Temple and Schur bounds for Mn₄ as an open chain of 4

Sites 1, 4 are Mn³⁺ (s = 2); sites 2, 3 are Mn⁴⁺ (s = 3/2). H = Σ J Sᵢ·Sⱼ over 3 bonds (model values, cm⁻¹):
J = 34 on 1–2
J = 20 on 3–4
J = 12 on 2–3
Bound E(S), the lowest energy of total spin S, and find the ground state's spin.

Bounds are rounded outwards (lower ones down, upper ones up), and the terms of Schur's sum are rounded up. Errors and differences come from the printed numbers.

With S(…) summing spins, H is H₀ = 34 S₁·S₂ + 20 S₃·S₄ plus V = 12 S₂·S₃. If S(1,2) and S(3,4) have spins a and b, H₀ has Kambe's levels ε = 17 a(a+1) + 10 b(b+1) − 263.25. Also 12 S₂·S₃ ≥ −12×(3/2)×(3/2 + 1) = −45.

By Weyl, a sector's nth level is at least its nth ε − 45; ρ is this bound for n = 2. Its first Kambe state has ⟨H⟩ = η ≥ E, where each bond of V adds J × projection factors × the dot product of the groups it joins. V's squared elements w to other states follow from 6j symbols, and only nonzero ones are listed. Temple gives E ≥ η − Σw/(ρ − η) if η < ρ. The Schur complement gives E ≥ L if L < ρ and Σ w/(ε − 45 − L) ≤ η − L.

S = 0, 4 multiplets: (a, b) = (1/2, 1/2) at ε = −243, (3/2, 3/2) at −162, (5/2, 5/2) at −27, (7/2, 7/2) at 162.
  η = −243 + 12×(−1)×(−1)×(−3/4) = −252, and ρ = −207.
  To (3/2, 3/2) at −162: w = 12²×9/2 = 648
  Temple: E ≥ −252 − 648/45 ≥ −266.40.
  Schur: L = −263.48 works, as 648/56.48 ≤ 11.474 ≤ 11.48.

S = 1, 10 multiplets: (a, b) = (1/2, 1/2) at ε = −243, (1/2, 3/2) at −213, (3/2, 1/2) at −192, (3/2, 3/2) at −162, …
  η = −243 + 12×(−1)×(−1)×(1/4) = −240, and ρ = −258.
  To (1/2, 3/2) at −213: w = 12²×1 = 144
  To (3/2, 1/2) at −192: w = 12²×1 = 144
  To (3/2, 3/2) at −162: w = 12²×5/2 = 360
  Temple fails, as η ≥ ρ.
  Schur: L = −266.94 works, as 144/8.94 + 144/29.94 + 360/59.94 ≤ 16.108 + 4.81 + 6.007 = 26.925 ≤ 26.94.

S = 2, 13 multiplets: (a, b) = (1/2, 3/2) at ε = −213, (3/2, 1/2) at −192, (1/2, 5/2) at −163, (3/2, 3/2) at −162, …
  η = −213 + 12×(−1)×(1/5)×(3/4) = −214.8, and ρ = −237.
  To (3/2, 1/2) at −192: w = 12²×9/4 = 324
  To (1/2, 5/2) at −163: w = 12²×21/25 = 120.96
  To (3/2, 3/2) at −162: w = 12²×9/50 = 25.92
  To (3/2, 5/2) at −112: w = 12²×147/100 = 211.68
  Temple fails, as η ≥ ρ.
  Schur: L = −248.62 works, as 324/11.62 + 120.96/40.62 + 25.92/41.62 + 211.68/91.62 ≤ 27.883 + 2.978 + 0.623 + 2.311 = 33.795 ≤ 33.82.

Diagonalization certifies −258.9526 ≤ E(0) ≤ −258.9525. Errors from that upper end, relative to η − E ≈ −252 + 258.9525 = 6.9525, with Schur and Ritz keeping the lowest Kambe states exactly:
  Weyl: ≥ −288 (418%)
  Temple: ≥ −266.40 (107%)
  1 state: ≥ −263.48 (65%), ≤ −252 (100%)
  2 states: ≥ −258.975 (0.32%), ≤ −258.81 (2.0%)
  3 states: ≥ −258.9527 (<0.01%), ≤ −258.9523 (<0.01%)
Second-order perturbation theory, −252 − 648/81 ≈ −260.00, is too low by 15% of η − E.

For other spins Weyl gives E(3) ≥ −208 from (1/2, 5/2), E(4) ≥ −157 from (3/2, 5/2), E(5) ≥ −87 from (3/2, 7/2), and no less for the rest. That leaves S = 0 and 1 open. With every sector diagonalized, E(0) ≤ −258.9525 and any other spin has E ≥ −252.06, so 0 is lowest, by at least 6.8925 cm⁻¹.